Cutting an eight-site piece of the triangular lattice into fragments: lower bounds in the Hubbard model

The sites, with one orbital each, lie on a triangular grid:

 1   2   3
   4       5
     6   7   8

The 10 nearest-neighbour bonds are 1–2–3, 6–7–8, 1–4, 2–4, 3–5, 4–6, 5–7 and 5–8. The Hamiltonian is H = −t Σ hᵢⱼ + U Σ nᵢ↑nᵢ↓, where hᵢⱼ = Σσ (c†ᵢσ cⱼσ + h.c.) hops along a bond. Here t = −1 and U = 8, so energies are in units of |t|.

We bound E₀, the lowest energy of this finite lattice model with four electrons, using interacting pieces of at most five sites.

Bounds are rounded outwards (lower ones down, upper ones up), unless marked “about”. Gaps and percentages come from the printed numbers.

From above, the best determinant found, with Sᶻ = 2, gives −5.561 and a Lanczos vector of spin 0 over 784 determinants gives E₀ ≤ −5.880, with a hopping energy of −6.14. For a lower bound, put xᵢ = nᵢ − 1 and qᵢ = xᵢ²/2. Since Σxᵢ = −4, the on-site terms equal 8Σqᵢ − 16, and any multiple μ(Σxᵢ + 4) can be subtracted. If H is cut into pieces, E₀ is at least the sum of their lowest eigenvalues, each taken over all electron numbers N and spins S (Anderson's bound).

Start with the connected triples. Each term is shared equally among those of the 12 pieces that contain it. Here μ = −4.8, which leaves a constant of 3.2. Like pieces share a row.

piece | how many | N, S | energy ≥
0.5h₁₂ + (1/3)h₂₃ + (8/3)q₁ + 1.6(q₂ + q₃) + 1.6x₁ + 0.96(x₂ + x₃) | 4 | 2, 0 | −1.028
0.5(h₁₂ + h₁₄) + (1/3)h₂₄ + (8/3)q₁ + 1.6(q₂ + q₄) + 1.6x₁ + 0.96(x₂ + x₄) | 2 | 2, 1 | −1.097
(1/3)(h₂₃ + h₂₄) + 1.6(q₂ + q₃ + q₄) + 0.96(x₂ + x₃ + x₄) | 6 | 2, 0 | −0.803

So E₀ ≥ 3.2 − 4×1.028 − 2×1.097 − 6×0.803 = −7.924. The pieces' ground states disagree: ⟨h₂₄⟩ is −1.15 in {2, 3, 4} but −0.58 in {1, 2, 4} (the symmetry-averaged trial state has −0.37), and ⟨q₂⟩ is 0.145 in {1, 2, 4} but 0.201 in {2, 3, 4} (the trial state has 0.228). Moving a little of a term to the piece where it contributes the higher energy raises the sum.

The next table tunes the shares, then adds a free-electron piece that spans the whole graph (its minimum is −Σ|one-electron levels|), and then lets overlapping pieces trade terms Sᵢ·Sⱼ, xᵢxⱼ and longer hops that cancel in the sum. Each entry has its own tuned μ. A piece that lies inside a larger one is dropped.

pieces | how many | sites in each | equal | tuned | free piece | trades | gap/hopping energy | seconds
bonds | 10 | 2 | −10.002 | −10.001 | −7.005 | −7.005 | 18% | 0.2
stars (a site and its neighbours) | 6 | 3–4 | −6.584 | −6.162 | −6.162 | −6.144 | 4.3% | 0.4
connected triples | 12 | 3 | −7.844 | −6.275 | −6.275 | −6.217 | 5.5% | 1
connected sets of four | 14 | 4 | −7.628 | −6.162 | −6.162 | −6.065 | 3.0% | 1.3
bonds with all their neighbours | 6 | 5 | −6.327 | −5.986 | −5.986 | −5.960 | 1.3% | 1.3

For the bonds with all their neighbours, the three steps remove 76%, 0% and 6% of the equal shares' gap. Without the free piece, the tuned bonds do worse than simply dropping U, which gives about −7.12.

Here is a whole certificate on the bonds with all their neighbours, with the shares from the column “trades” rounded. Here μ = −4.88, which leaves a constant of 3.52. Copies are images under the symmetries of H. A piece's slack is its mean in the symmetry-averaged trial state less its bound.

piece | copies | N, S | energy ≥ | slack
0.47h₁₂ + 0.03h₁₃ + 0.31h₁₄ − 0.01(h₁₅ + h₂₅ + h₄₅) + 0.4h₂₃ + 0.38h₂₄ + 0.06h₃₄ + 0.35h₃₅ + 2.75q₁ + 3.7q₂ + 3.13q₃ + 0.48q₄ + 1.61q₅ + 1.7x₁ + 2.28x₂ + 1.88x₃ + 0.36x₄ + 0.87x₅ + 0.07x₁x₂ + 0.05x₁x₃ − 0.12x₁x₄ + 0.18x₂x₃ − 0.05x₂x₄ + 0.03x₃x₄ − 0.15x₃x₅ − 0.3S₁·S₂ − 0.22S₁·S₃ + 0.24S₁·S₄ − 0.09S₂·S₃ + 0.17S₂·S₄ − 0.07S₃·S₄ − 0.02S₃·S₅ | 4 | 3, 3/2 | −1.704 | 0.015
0.21(h₁₂ + h₁₄ + h₂₄) − 0.05(h₁₃ + h₁₆) + 0.2(h₂₃ + h₄₆) − 0.11(h₂₆ + h₃₄) − 0.03h₃₆ + 2.5q₁ + 2.21(q₂ + q₄) + 0.87(q₃ + q₆) + 1.47x₁ + 1.34(x₂ + x₄) + 0.52(x₃ + x₆) + 0.05(x₁x₂ + x₁x₄) − 0.05(x₁x₃ + x₁x₆) − 0.03(x₂x₃ + x₂x₆ + x₃x₄ + x₄x₆) + 0.1x₂x₄ + 0.06(S₁·S₂ + S₁·S₄) + 0.22(S₁·S₃ + S₁·S₆) + 0.11(S₂·S₃ + S₄·S₆) − 0.34S₂·S₄ + 0.07(S₂·S₆ + S₃·S₄) | 2 | 3, 1/2 | −1.207 | 0.026
0.01(h₁₂ + h₁₄ + h₁₅ + h₁₇ + h₂₈ + h₄₈ + h₅₈ + h₇₈) + 0.02(h₁₃ + h₁₆ + h₂₅ + h₂₇ + h₃₈ + h₄₅ + h₄₇ + h₆₈) + 0.05(h₂₃ + h₂₆ + h₃₄ + h₃₅ + h₃₇ + h₄₆ + h₅₆ + h₆₇) + 0.03(h₂₄ + h₅₇) + 0.06h₃₆ + 0.01(x₁ + x₈) + 0.03(x₂ + x₄ + x₅ + x₇) + 0.08(x₃ + x₆) | 1 | free | −0.348 | 0.063

So E₀ ≥ 3.52 − 4×1.704 − 2×1.207 − 0.348 = −6.058. The slacks of all copies add up to 0.175, which is this certificate's gap up to rounding, and 36% of that lies in the free piece. The best entry in the table of all the cuts gives −5.960 ≤ E₀ ≤ −5.880.